Spectral gap of a quantum graph with 14 vertices and 20 wires

The wires are AB, AM, BK, DE, FG, FH, HJ, IJ, JL of length 1; EN, GK, HI of length 2; AC, BD, CF, CL, DL, EJ, GL, IK of length 4. The Hamiltonian is −d²/dx², with ψ continuous and outgoing slopes that add up to zero at each vertex, so λ₁ = 0. Bound the gap λ₂. Does deleting a wire raise it or lower it?

Bounds are rounded outwards (lower ones down, upper ones up). Percentages and ratios come from the printed bounds.

Cutting AM or EN disconnects the graph, so rearrangement compares it only with an interval of the same length 47 (Nicaise): λ₂ ≥ π²/2209 ≥ 0.00446.

From above, take ψ linear on each wire, with A = −4, B = −2, C = −6, D = 8, E = 10, F = −3, G = −3, H = −1, I = 0, J = 1, K = −2, L = 0, M = −4, N = 12.

wire | ℓ | ∫ψ′² | ∫ψ | ∫ψ²
AB | 1 | 4 | −3 | 28/3
AC | 4 | 1 | −20 | 304/3
AM | 1 | 0 | −4 | 16
BD | 4 | 25 | 12 | 208/3
BK | 1 | 0 | −2 | 4
CF | 4 | 9/4 | −18 | 84
CL | 4 | 9 | −12 | 48
DE | 1 | 4 | 9 | 244/3
DL | 4 | 16 | 16 | 256/3
EJ | 4 | 81/4 | 22 | 148
EN | 2 | 2 | 22 | 728/3
FG | 1 | 0 | −3 | 9
FH | 1 | 4 | −2 | 13/3
GK | 2 | 1/2 | −5 | 38/3
GL | 4 | 9/4 | −6 | 12
HI | 2 | 1/2 | −1 | 2/3
HJ | 1 | 4 | 0 | 1/3
IJ | 1 | 1 | 1/2 | 1/3
IK | 4 | 1 | −4 | 16/3
JL | 1 | 1 | 1/2 | 1/3
all | 47 | 391/4 | 2 | 2803/3

With its mean removed, λ₂ ≤ (391/4)/(2803/3 − 2²/47) = 55131/526916 ≤ 0.1047.

On all such functions, ∫ψ′² − 0.102∫ψ² has the diagonal (2.046, 2.046, 0.342, 1.194, 1.512, 2.046, 1.512, 2.364, 1.512, 3.012, 1.512, 1.308, 0.966, 0.432) and the off-diagonals −1.017 for ℓ = 1, −0.534 for ℓ = 2 and −0.318 for ℓ = 4. Of its pivots 2.05, 1.54, 0.276, 1.12, 0.592, 1.68, 0.895, 1.32, 1.30, 0.441, −2.89, 3.38, 0.249, 0.0088, one is negative, so these functions' gap exceeds 0.102. The rest of a general ψ vanishes at the vertices, adds its energy without a cross term, and costs at least π²/16. By Cauchy–Schwarz, 1/λ₂ ≤ 1/0.102 + 16/π², so λ₂ ≥ 0.08752. Dividing the wires into equal elements, the same two arguments give:

length | nodes | lower | upper | width/upper | time
1 | 41 | 0.09505 | 0.09599 | 0.98% | 2 ms
1/2 | 88 | 0.09518 | 0.09542 | 0.25% | 7 ms
1/4 | 182 | 0.095212 | 0.095271 | 0.062% | 30 ms
1/8 | 370 | 0.095220 | 0.095235 | 0.016% | 0.1 s

On a wire of length ℓ, a solution of energy k² is fixed by its end values, which allows an exact count. The number of levels below k² is Σ⌊kℓ/π⌋ plus the number of negative Gaussian pivots of the vertex matrix with diagonal Σ cot kℓ and off-diagonals −1/sin kℓ.

Here every kℓ is below π, so only the pivots count.

k | pivots, A to N | count
0.30858 | 6.62, 4.99, 0.824, 3.60, 1.88, 5.25, 2.83, 4.11, 4.17, 1.07, −15.9, 10.4, 0.808, 3.5×10⁻⁵ | 1
0.30859 | 6.62, 4.99, 0.824, 3.60, 1.88, 5.25, 2.83, 4.11, 4.17, 1.07, −15.9, 10.4, 0.808, −0.00012 | 2

The count alone gives 0.0952216 ≤ λ₂ ≤ 0.0952278, and its lower bound is 21 times the first one.

Deleting a wire removes both a connection and some length. The same count is repeated for each wire that lies on a loop.

deleted | trial ψ at its vertices | new λ₂ ≥ | new λ₂ ≤ | change of midpoint
BD | −2, 8 | 0.065998 | 0.066000 | −31%
EJ | 10, 1 | 0.075527 | 0.075528 | −21%
DL | 8, 0 | 0.079967 | 0.079968 | −16%
CL | −6, 0 | 0.080637 | 0.080639 | −15%
CF | −6, −3 | 0.095639 | 0.095640 | +0.44%
GL | −3, 0 | 0.092975 | 0.092976 | −2.4%
AB | −4, −2 | 0.047217 | 0.047218 | −50%
AC | −4, −6 | 0.091364 | 0.091365 | −4.1%
DE | 8, 10 | 0.058888 | 0.058889 | −38%
FH | −3, −1 | 0.078597 | 0.078598 | −17%
HJ | −1, 1 | 0.087841 | 0.087842 | −7.8%
IK | 0, −2 | 0.093886 | 0.093887 | −1.4%
GK | −3, −2 | 0.094808 | 0.094809 | −0.44%
HI | −1, 0 | 0.094919 | 0.094920 | −0.32%
IJ | 0, 1 | 0.090936 | 0.090937 | −4.5%
JL | 1, 0 | 0.092637 | 0.092638 | −2.7%
BK | −2, −2 | 0.063053 | 0.063054 | −34%
FG | −3, −3 | 0.095368 | 0.095370 | +0.15%

Among these, the largest rise is 0.44%, for CF, and the largest fall is 50%, for AB.